A lower bound from overlapping impurity models for [30]annulene in the Hubbard model

The molecule is C₃₀H₃₀, with the SMILES C1=CC=CC=CC=CC=CC=CC=CC=CC=CC=CC=CC=CC=CC=CC=C1. Its 30 carbons, numbered in that order, have one π orbital each, and the 30 bonds are 1–2–…–30 and 1–30. The Hamiltonian is H = −t Σ hᵢⱼ + U Σ nᵢ↑nᵢ↓, where hᵢⱼ = Σσ (c†ᵢσ cⱼσ + h.c.) hops along a bond. Here t = 1 and U = 1.5, so energies are in units of t.

We bound E₀, the lowest energy of this finite lattice model with 30 π electrons, by writing H as small impurity models plus free electrons.

Bounds are rounded outwards (lower ones down, upper ones up). Gaps and their percentages come from the printed numbers.

The Hückel levels are ±2, ±1.956 (twice), ±1.827 (twice), ±1.618 (twice), ±1.338 (twice), ±1 (twice), ±0.618 (twice) and ±0.209 (twice), so 30 free electrons close a shell below a gap of 0.418. The best determinant found gives −27.017 and a matrix-product state of bond dimension 320 gives E₀ ≤ −28.170. The difference, 1.153, serves as the correlation energy.

Let P be the spin-summed density matrix of free electrons at a temperature τ. For τ = 0.5, the best of seven tried for single atoms, the chemical potential is 0.00 and the occupations, each rounded from its full value, are 1.96 (×3), 1.95 (×2), 1.92 (×2), 1.87 (×2), 1.76 (×2), 1.55 (×2), 1.21 (×2), 0.79 (×2), 0.45 (×2), 0.24 (×2), 0.13 (×2), 0.08 (×2), 0.05 (×2) and 0.04 (×3). In P, atom i is tied to just one other orbital, its bath fᵢ ∝ Σ Pᵢⱼcⱼ over j ≠ i. Since 1.5n↑n↓ = 0.75(n − 1)² + 0.75(n − 1), we take from H, for each atom, the two-orbital piece 0.75(nᵢ − 1)² − vΣσ(c†ᵢσfᵢσ + h.c.), with fᵢ normalized. What remains has no interaction, and the lowest energies of all the parts add up to a lower bound, although the fᵢ overlap. A piece's lowest energy is 0.375 − √(0.140625 + 4v²). Below, fᵢ is row i of 100P, rounded and without its smallest entries, for the first of the equivalent atoms; v is tuned; and the slack is the piece's mean in the symmetry-averaged trial state less its bound.

atoms | fᵢ ∝ | v | energy ≥ | slack
1, 2, 3, 4, 5, 6, 7, 8, 9, 10, 11, 12, 13, 14, 15, 16, 17, 18, 19, 20, 21, 22, 23, 24, 25, 26, 27, 28, 29, 30 | 56c₂ + 56c₃₀ − 9c₄ − 9c₂₈ | 0.49 | −0.6743 | 0.081

The 30 pieces add up to at least −20.229. H's one-body matrix less theirs has eigenvalues e = ±0.8515, ±0.7957 (twice), ±0.6450 (twice), ±0.4430 (twice), ±0.2447 (twice), ±0.0959 (twice), ±0.0173 (twice) and ±0.0019 (twice), and the remainder is Σ e(n − 1) over those orbitals. With 30 electrons Σ e(n − 1) is at least −10.678, so E₀ ≥ −10.678 − 20.229 = −30.907. The 30 pieces' slacks add up to 2.430, which is 89% of the 2.737 between this and the upper bound. The pieces take so much hopping that the gap at the Fermi level shrinks from 0.418 to almost nothing in the remainder.

With P unrounded, τ sets how far the baths reach. A piece can also be a bond with its baths (orthogonalized to it and each other), any one-body terms and tuned shares of U. Each bound is found and verified in about 0.07 s for atoms and 0.2 s for bonds, and gaps are shares of the correlation energy.

τ | neighbours' share of Σ Pᵢⱼ², i ≠ j | E₀ ≥ from 30 atoms | gap | E₀ ≥ from 30 bonds | gap
0.1 | 85% | −32.339 | 362% | −31.056 | 250%
0.2 | 90% | −31.354 | 276% | −30.098 | 167%
0.3 | 93% | −30.908 | 237% | −29.623 | 126%
0.5 | 97% | −30.750 | 224% | −29.301 | 98%
0.7 | 99% | −31.038 | 249% | −29.338 | 101%
1 | 99.6% | −31.389 | 279% | −29.483 | 114%
2 | >99.9% | −31.734 | 309% | −29.646 | 128%

At τ = 0.5, the 30 connected triples with their baths (up to six orbitals, 3.4 s) give E₀ ≥ −28.797, a gap of 54%. Without baths, the bounds and gaps are −38.268 (876%) for atoms, −35.683 (652%) for bonds, −31.837 (318%) for triples and −29.520 (117%) for connected sets of four. At best, −28.797 ≤ E₀ ≤ −28.170. At other U, the best of those temperatures give:

U | best determinant | E₀ ≤ | τ | E₀ ≥ from atoms | gap | τ | E₀ ≥ from bonds | gap
1 | −30.767 | −31.263 | 0.3 | −32.889 | 328% | 0.3 | −32.085 | 166%
2 | −23.479 | −25.369 | 0.5 | −28.730 | 178% | 0.7 | −26.690 | 70%
4 | −14.073 | −17.229 | 2 | −21.932 | 149% | 1 | −18.710 | 47%
8 | −7.382 | −9.838 | 2 | −13.875 | 164% | 2 | −10.895 | 43%